Shifting the density of five strictly correlated dipoles on 9 sites of a square lattice

A finite lattice model has five dipoles, at most one per site. The sites are A (2,0), B (1,1), C (2,1), D (0,2), E (1,2), F (2,2), G (3,2), H (1,3), J (2,3):

      A
    B C
  D E F G
    H J

The dipolar pair energy 216/r³ is rounded to w = 216, 76, 27, 19, 10, 8, 7 at squared distances r² = 1, 2, 4, 5, 8, 9, 10. For 0 ≤ x ≤ 0.7 the mean occupations are ρ = A 0.1 + x, B 0.7, C 0.9 − x, D 0.2 + x, E 1 − x, F 1 − x, G 0.3, H 0.3 + x, J 0.5. A plan is a mixture of configurations (lists of occupied sites) with these means, and V(x) is the least mean repulsion of any plan.

The pair energies are
   B   C  D   E   F   G   H   J
A 76 216 10  19  27  19   7   8
B    216 76 216  76  19  27  19
C        19  76 216  76  19  27
D           216  27   8  76  19
E               216  27 216  76
F                   216  76 216
G                        19  76
H                           216

Lower bounds. For a potential u on the sites, let c be the least of repulsion minus summed u over the 126 configurations. Averaging over a plan gives V(x) ≥ c + Σ u_i ρ_i(x), a line of slope u_A + u_D + u_H − u_C − u_E − u_F. Each u below is optimal at the stated x, and a configuration that attains c is in brackets.
1. At x = 0, u = (0, 266, 432, 20, 546, 595, 69, 80, 80) has c = 911 − 1476 = −565 (ABEFG) and Σuρ = 1804.7 − 1473x, so V ≥ 1239.7 − 1473x.
2. At x = 0.7, u = (52, 170, 197, 132, 451, 152, 0, 340, 208) has c = 478 − 846 = −368 (ABDFH) and Σuρ = 1136.9 − 276x, so V ≥ 768.9 − 276x.
3. Lines 1 and 2 cross at x ≈ 0.39, where u = (52, 280, 402, 89, 567, 488, 0, 297, 290) has c = 478 − 1206 = −728 (ABDFH) and Σuρ = 1869.9 − 1019x, so V ≥ 1141.9 − 1019x.
4. Lines 1 and 3 cross at x ≈ 0.22, where u = (0, 235, 367, 27, 522, 557, 69, 235, 228) has c = 956 − 1549 = −593 (ABEFH) and Σuρ = 1784.4 − 1184x, so V ≥ 1191.4 − 1184x.
5. Lines 2 and 3 cross at x ≈ 0.50, where u = (52, 280, 280, 132, 526, 227, 0, 340, 235) has c = 478 − 1031 = −553 (ABDFH) and Σuρ = 1452.1 − 509x, so V ≥ 899.1 − 509x.
6. Lines 1 and 4 cross at x ≈ 0.17, where u = (0, 266, 398, 27, 553, 588, 69, 114, 107) has c = 911 − 1476 = −565 (ABEFG) and Σuρ = 1799.2 − 1398x, so V ≥ 1234.2 − 1398x.
7. Lines 3 and 5 cross at x ≈ 0.48, where u = (52, 280, 280, 132, 610, 409, 0, 340, 333) has c = 478 − 1213 = −735 (ABDFH) and Σuρ = 1767.1 − 775x, so V ≥ 1032.1 − 775x.
8. Lines 2 and 5 cross at x ≈ 0.56, where u = (52, 232, 232, 132, 478, 179, 0, 340, 235) has c = 478 − 935 = −457 (ABDFH) and Σuρ = 1279.3 − 365x, so V ≥ 822.3 − 365x.
9. Lines 1 and 6 cross at x ≈ 0.07, where u = (0, 266, 405, 20, 546, 595, 69, 107, 107) has c = 911 − 1476 = −565 (ABEFG) and Σuρ = 1802 − 1419x, so V ≥ 1237 − 1419x.

Upper bounds. At both ends, and wherever the highest line changes, a plan attains it:
x = 0: 0.4 BCEFJ + 0.2 BCEFH + 0.1 ABEFG + 0.1 CDEFG + 0.1 CDEFJ + 0.1 CEFGH costs 0.4·1354 + 0.2·1354 + 0.1·911 + 0.1·1097 + 0.1·1108 + 0.1·1157 = 1239.7.
Lines 1 and 9, x = 2.7/54 = 0.05: 0.25 BCEFJ + 0.2 BCEFH + 0.2 CDEFJ + 0.15 ABEFG + 0.1 CEFGH + 0.05 BCDFH + 0.05 BCEGJ costs 0.25·1354 + 0.2·1354 + 0.2·1108 + 0.15·911 + 0.1·1157 + 0.05·828 + 0.05·828 = 1166.05.
Lines 9 and 6, x = 2.8/21 = 2/15: 0.2 BCEFH + 0.2 CDEFJ + 1/6 ABEFJ + 2/15 BCDFH + 2/15 BCEGJ + 0.1 CEFGH + 1/15 ABEFG costs 0.2·1354 + 0.2·1108 + (1/6)·949 + (2/15)·828 + (2/15)·828 + 0.1·1157 + (1/15)·911 = 1047.8.
Lines 6 and 4, x = 42.8/214 = 0.2: 0.2 ABEFH + 0.2 BCDFH + 0.2 BCEGJ + 0.2 CDEFJ + 0.1 ABEFJ + 0.1 CEFGH costs 0.2·956 + 0.2·828 + 0.2·828 + 0.2·1108 + 0.1·949 + 0.1·1157 = 954.6.
Lines 4 and 3, x = 49.5/165 = 0.3: 0.3 BCDFH + 0.2 ABEFH + 0.2 ABEFJ + 0.2 CDEGJ + 0.1 CEGHJ costs 0.3·828 + 0.2·956 + 0.2·949 + 0.2·620 + 0.1·828 = 836.2.
Lines 3 and 7, x = 109.8/244 = 0.45: 0.45 ABDFH + 0.2 CDEGJ + 0.15 BCEHJ + 0.1 CEGHJ + 0.05 ABEFH + 0.05 ABEFJ costs 0.45·478 + 0.2·620 + 0.15·1108 + 0.1·828 + 0.05·956 + 0.05·949 = 683.35.
Lines 7 and 5, x = 133/266 = 0.5: 0.5 ABDFH + 0.2 CDEGJ + 0.1 ABEHJ + 0.1 BCEHJ + 0.1 CEGHJ costs 0.5·478 + 0.2·620 + 0.1·880 + 0.1·1108 + 0.1·828 = 644.6.
Lines 5 and 8, x = 76.8/144 = 8/15: 7/15 ABDFH + 1/6 CDEGJ + 2/15 ABEHJ + 0.1 CEGHJ + 1/15 BCDHJ + 1/30 ABEGH + 1/30 CDEHJ costs (7/15)·478 + (1/6)·620 + (2/15)·880 + 0.1·828 + (1/15)·714 + (1/30)·645 + (1/30)·960 = 18829/30.
Lines 8 and 2, x = 53.4/89 = 0.6: 0.4 ABDFH + 0.2 ABDHJ + 0.1 ABEGH + 0.1 CDEGJ + 0.1 CDEHJ + 0.1 CEGHJ costs 0.4·478 + 0.2·534 + 0.1·645 + 0.1·620 + 0.1·960 + 0.1·828 = 603.3.
x = 0.7: 0.4 ABDHJ + 0.3 ABDFH + 0.2 CDEGH + 0.1 AEGHJ costs 0.4·534 + 0.3·478 + 0.2·752 + 0.1·683 = 575.7.
Mixing neighbouring plans attains it in between, so V is exact throughout. Its greatest sag below its end-to-end chord is 129.49, and relative to that the largest gap was 62% with 2 lines, 11% with 3, 10% with 4, 5.4% with 5, 4.9% with 6, 2.8% with 7 and 0.97% with 8.

At a kink two potentials are optimal, so their difference stops a combination of counts n from fluctuating:
x | slope | in every optimal plan
0.05 | −1473 → −1419 | n(HJ) − n(C) = 0
2/15 | −1419 → −1398 | n(DEH) − n(CF) = 0
0.2 | −1398 → −1184 | 152n(HJ) + 31n(ADG) = 183
0.3 | −1184 → −1019 | 131n(FG) + 27n(C) + 17n(BE) + 10n(A) = 175, and also n(FG) = 1
0.45 | −1019 → −775 | 165n(C) + 122n(F) + 43n(ABG) = 208, and also n(CF) = 1
0.5 | −775 → −509 | 13n(F) + 7n(J) + 6n(E) = 13, and also n(EF) = 1
8/15 | −509 → −365 | n(BCEF) = 2
0.6 | −365 → −276 | 62n(B) + 35n(C) + 27n(EFJ) = 89, and also n(BC) = 1
For any bias b between −775 and −509, V(x) − bx is least at x = 0.5.